Handy–Bessis bounds for a linear rotor in the potential −cos θ + 2 cos⁶θ, with M = 0

A linear rigid rotor at an angle θ to a field has H = J² + V, with V = −cos θ + 2 cos⁶θ, in units of its rotational constant. Its angular momentum about the field is M = 0, and J is not truncated. Bound the lowest level of this sector, E₀.

Bounds, including derived ones, are rounded outwards (lower ones down, upper ones up). Widths and widening factors come from the printed numbers.

Let z = cos θ, with a prime for d/dz. The lowest state has no node, so μₜ = ∫zᵗψ dz are the moments of a positive measure. For a test function h, (H − E)h = R with
  R = (z² − 1)h″ + 2zh′ + (2z⁶ − z − E)h.
At E = E₀, ∫Rψ dz = 0. Taking h = zᵗ gives
  2μₜ₊₆ − μₜ₊₁ + [t(t + 1) − E]μₜ − t(t − 1)μₜ₋₂ = 0
With μ₀ = 1, in terms of E, μ₁, μ₂, μ₃ and μ₄,
  μ₆ = 0.5E + 0.5μ₁
  μ₇ = −μ₁ + 0.5Eμ₁ + 0.5μ₂
  μ₈ = 1 − 3μ₂ + 0.5Eμ₂ + 0.5μ₃
  μ₉ = 3μ₁ − 6μ₃ + 0.5Eμ₃ + 0.5μ₄

Their Hankel matrix must be positive, also when weighted by 1 − z². For instance,
  μ₄μ₆ − μ₅² = 0.5Eμ₄ + 0.5μ₁μ₄ − μ₅² ≥ 0
  μ₆μ₈ − μ₇² = 0.5E + 0.5μ₁ − 1.5Eμ₂ + 0.25E²μ₂ + 0.25Eμ₃ − μ₁² + Eμ₁² − 0.25E²μ₁² − 0.5μ₁μ₂ − 0.25Eμ₁μ₂ + 0.25μ₁μ₃ − 0.25μ₂² ≥ 0
Where that fails, some h has R > 0, which the integral above forbids at E₀. At E = −0.2,
  h = z² + 4000z + 10000
  h′ = 2z + 4000
  h″ = 2
  R = 2z⁸ + 8000z⁷ + 20000z⁶ − z³ − 3993.8z² − 1200z + 1998
R is positive for −1 < z < 1, with minimum 770 at z ≈ 0.513. As h > 0 too, the local energy E + R/h exceeds E, and E₀ > −0.2 (Barta).
At E = 0.05,
  h = −z⁴ − 0.6z³ − 0.5z² + 5z + 11.7
  h′ = −4z³ − 1.8z² − z + 5
  h″ = −12z² − 3.6z − 1
  R = −2z¹⁰ − 1.2z⁹ − z⁸ + 10z⁷ + 23.4z⁶ + z⁵ − 19.35z⁴ − 6.67z³ + 4.025z² + 1.65z + 0.415
R is positive for −1 < z < 1, with minimum 0.17 at z ≈ 0.676. Also h > 0, so E₀ > 0.05.
At E = 0.7,
  h = z² − z − 4
  h′ = 2z − 1
  h″ = 2
  R = 2z⁸ − 2z⁷ − 8z⁶ − z³ + 6.3z² + 2.7z + 0.8
R is positive for −1 < z < 1, with minimum 0.52 at z ≈ −0.206. Here h < 0, so the local energy E + R/h is below E, and E₀ < 0.7.
At E = 0.144,
  h = z⁶ + z⁵ + 2z⁴ + z³ + 1.9z² − 11.4z − 27.96
  h′ = 6z⁵ + 5z⁴ + 8z³ + 3z² + 3.8z − 11.4
  h″ = 30z⁴ + 20z³ + 24z² + 6z + 3.8
  R = 2z¹² + 2z¹¹ + 4z¹⁰ + 2z⁹ + 3.8z⁸ − 23.8z⁷ − 15.064z⁶ + 27.856z⁵ + 8.712z⁴ − 10.044z³ − 1.4736z² + 0.8016z + 0.22624
R is positive for −1 < z < 1, with minimum 0.020 at z ≈ 0.515. Here h < 0, so the local energy E + R/h is below E, and E₀ < 0.144.
The table has the best bounds found as more moments are used, each with an exactly checked h. Diagonalization guides the search for E. The interval's width is relative to the first excitation energy in this sector, E₁ − E₀ ≈ 2.55.

moments up to | matrix size | E₀ | width | seconds
z⁶ | 4 | [−0.6, 3.1] | 1.5 | 0.03
z⁸ | 5 | [−0.09, 0.54] | 0.25 | 0.03
z¹⁰ | 6 | [0.07, 0.21] | 0.055 | 0.04
z¹² | 7 | [0.129, 0.142] | 0.0051 | 0.04
z¹⁴ | 8 | [0.1347, 0.1368] | 8.2×10⁻⁴ | 0.05
z¹⁶ | 9 | [0.13577, 0.13594] | 6.7×10⁻⁵ | 0.06
z²⁰ | 11 | [0.13585561, 0.13585652] | 3.6×10⁻⁷ | 0.09

With moments up to z¹⁰: leaving out the matrix weighted by 1 − z² widens the interval to [−0.08, 0.26], by a factor of 2.4.

E₀ is concave in the coefficient of z in V, with slope ⟨z⟩. The same method gives E₀ ≥ 0.0851733 at −1.2 and E₀ ≥ 0.1783125 at −0.8. The chords to E₀ ≤ 0.13585652 at −1 put ⟨z⟩ in [0.212, 0.254], and diagonalization gives 0.233.

Perturbation theory about the free rotor multiplies its lowest state by 1 + h₁ + h₂ + …, with
  h₁ = (21z − 6z² − 3z⁴ − 2z⁶)/42
  h₂ = (−5675670z + 5273322z² − 3153150z³ + 609636z⁴ − 1513512z⁵ + 442460z⁶ − 990990z⁷ + 344715z⁸ + 107604z¹⁰ + 32340z¹²)/52972920
Its partial sums, of the terms as rounded, compare with the best bounds on E₀ as follows.

order | energy term | sum | (sum − nearer bound)/(E₁ − E₀)
0 and 1 | 2/7 ≈ 0.285714 | 0.285714 | 0.059
2 | ≈ −0.199095 | 0.086619 | −0.019
3 | ≈ 0.056018 | 0.142637 | 0.0027
4 | ≈ −0.002570 | 0.140067 | 0.0017
5 | ≈ −0.007196 | 0.132871 | −0.0012
6 | ≈ 0.003376 | 0.136247 | 1.5×10⁻⁴

Let E* be the lowest level for M = 1. With test functions (1 − z²)^(1/2) h,
  R = (z² − 1)h″ + 4zh′ + (2z⁶ − z + 2 − E)h
  2μₜ₊₆ − μₜ₊₁ + [(t + 1)(t + 2) − E]μₜ − t(t − 1)μₜ₋₂ = 0
  μ₆ = −1 + 0.5E + 0.5μ₁
  μ₇ = −3μ₁ + 0.5Eμ₁ + 0.5μ₂
  μ₈ = 1 − 6μ₂ + 0.5Eμ₂ + 0.5μ₃
At E = 1.93,
  h = z² + 300z + 1200
  h′ = 2z + 300
  h″ = 2
  R = 2z⁸ + 600z⁷ + 2400z⁶ − z³ − 289.93z² + 21z + 82
R is positive for −1 < z < 1, with minimum 31 at z ≈ −0.473. Also h > 0, so E* > 1.93.
At E = 2.1,
  h = z⁴ + 0.3z³ + 0.3z² − 2.6z − 11.2
  h′ = 4z³ + 0.9z² + 0.6z − 2.6
  h″ = 12z² + 1.8z + 0.6
  R = 2z¹⁰ + 0.6z⁹ + 0.6z⁸ − 5.2z⁷ − 22.4z⁶ − z⁵ + 27.6z⁴ + 5.07z³ − 6.43z² − 0.74z + 0.52
R is positive for −1 < z < 1, with minimum 0.050 at z ≈ 0.330. Here h < 0, so the local energy E + R/h is below E, and E* < 2.1.
Moments up to z²⁰ put E* in [2.04568844, 2.04568861], and E* − E₀ in [1.90983192, 1.90983300].